The saturation field of a spin-½ Heisenberg strip with two sites and two triangles per cell

Each cell n ∈ ℤ has spins aₙ and bₙ of length ½ (ħ = 1), and

H = H₀ − h Sᶻ_total, with H₀ = Σₙ [0.75 (aₙ·bₙ + bₙ·aₙ₊₂ + aₙ·aₙ₊₁) + aₙ·aₙ₊₂].

Bracket h_sat, the least h at which the polarized state is a ground state.

Upper bounds are rounded up.

The polarized state has ⟨H₀⟩ = 3 × 0.75 × 1/4 + 1/4 = 0.8125 per cell. A magnon (one spin lowered by a step) of momentum k costs an eigenvalue of h + T, where the Hermitian matrix T has

T_aa = −2.5 + 0.75 cos k + cos 2k, T_bb = −0.75, T_ab = 0.375 (1 + e^(−2ik)).

With u = cos k, det(h + T) = h² + 2u²h + 0.75uh − 4.25h − 2.0625u² − 0.5625u + 2.625. This is h(h − 1.5) at k = 0 and h² − 3h + 1.125 at k = π. Over all k, the largest root in h occurs at k ≈ 0.567π. Below it a magnon lowers the energy, so h_sat ≥ h₁ ≈ 3.578077.

For each spin let ν = ½ − Sᶻ and β = S⁺. Then, summing the quadratic form over sites, H = const + β†(h + T)β + V, with

V = Σₙ [0.75 [ν(aₙ)ν(bₙ) + ν(bₙ)ν(aₙ₊₂) + ν(aₙ)ν(aₙ₊₁)] + ν(aₙ)ν(aₙ₊₂)].

Every part is nonnegative at h₁, so h_sat = h₁ exactly.

For comparison, H is the sum of the translates of

K = (3/8) (a₁·b₁ + a₂·b₂ + a₁·a₂ + a₂·a₃) + (3/4) b₁·a₃ + a₁·a₃ − h[(1/3) (aᶻ₁ + aᶻ₂ + aᶻ₃) + (1/2) (bᶻ₁ + bᶻ₂)],

whose polarized state lies below all its states with 1, 2, 3 and 4 magnons beyond h ≈ 4.4923, 2.656, 1.570 and 0.914 respectively (no larger number needs more than the highest of these), so h_sat ≤ 4.493. Adding to K the best terms that cancel between translates gives 3.57808.

With coupling g on aₙ·aₙ₊₂, the cluster a₁…a₄ confirms each h₁ as h_sat to 0.00001:

g | h₁ | reached at
−1 | (6 + 3√2)/4 ≈ 2.5607 | k = π
0.25 | (6 + 3√2)/4 ≈ 2.5607 | k = π
0.5 | 2.6977 | k ≈ 0.677π
1.5 | 4.5493 | k ≈ 0.542π
2 | 5.5362 | k ≈ 0.531π
3 | 7.5238 | k ≈ 0.520π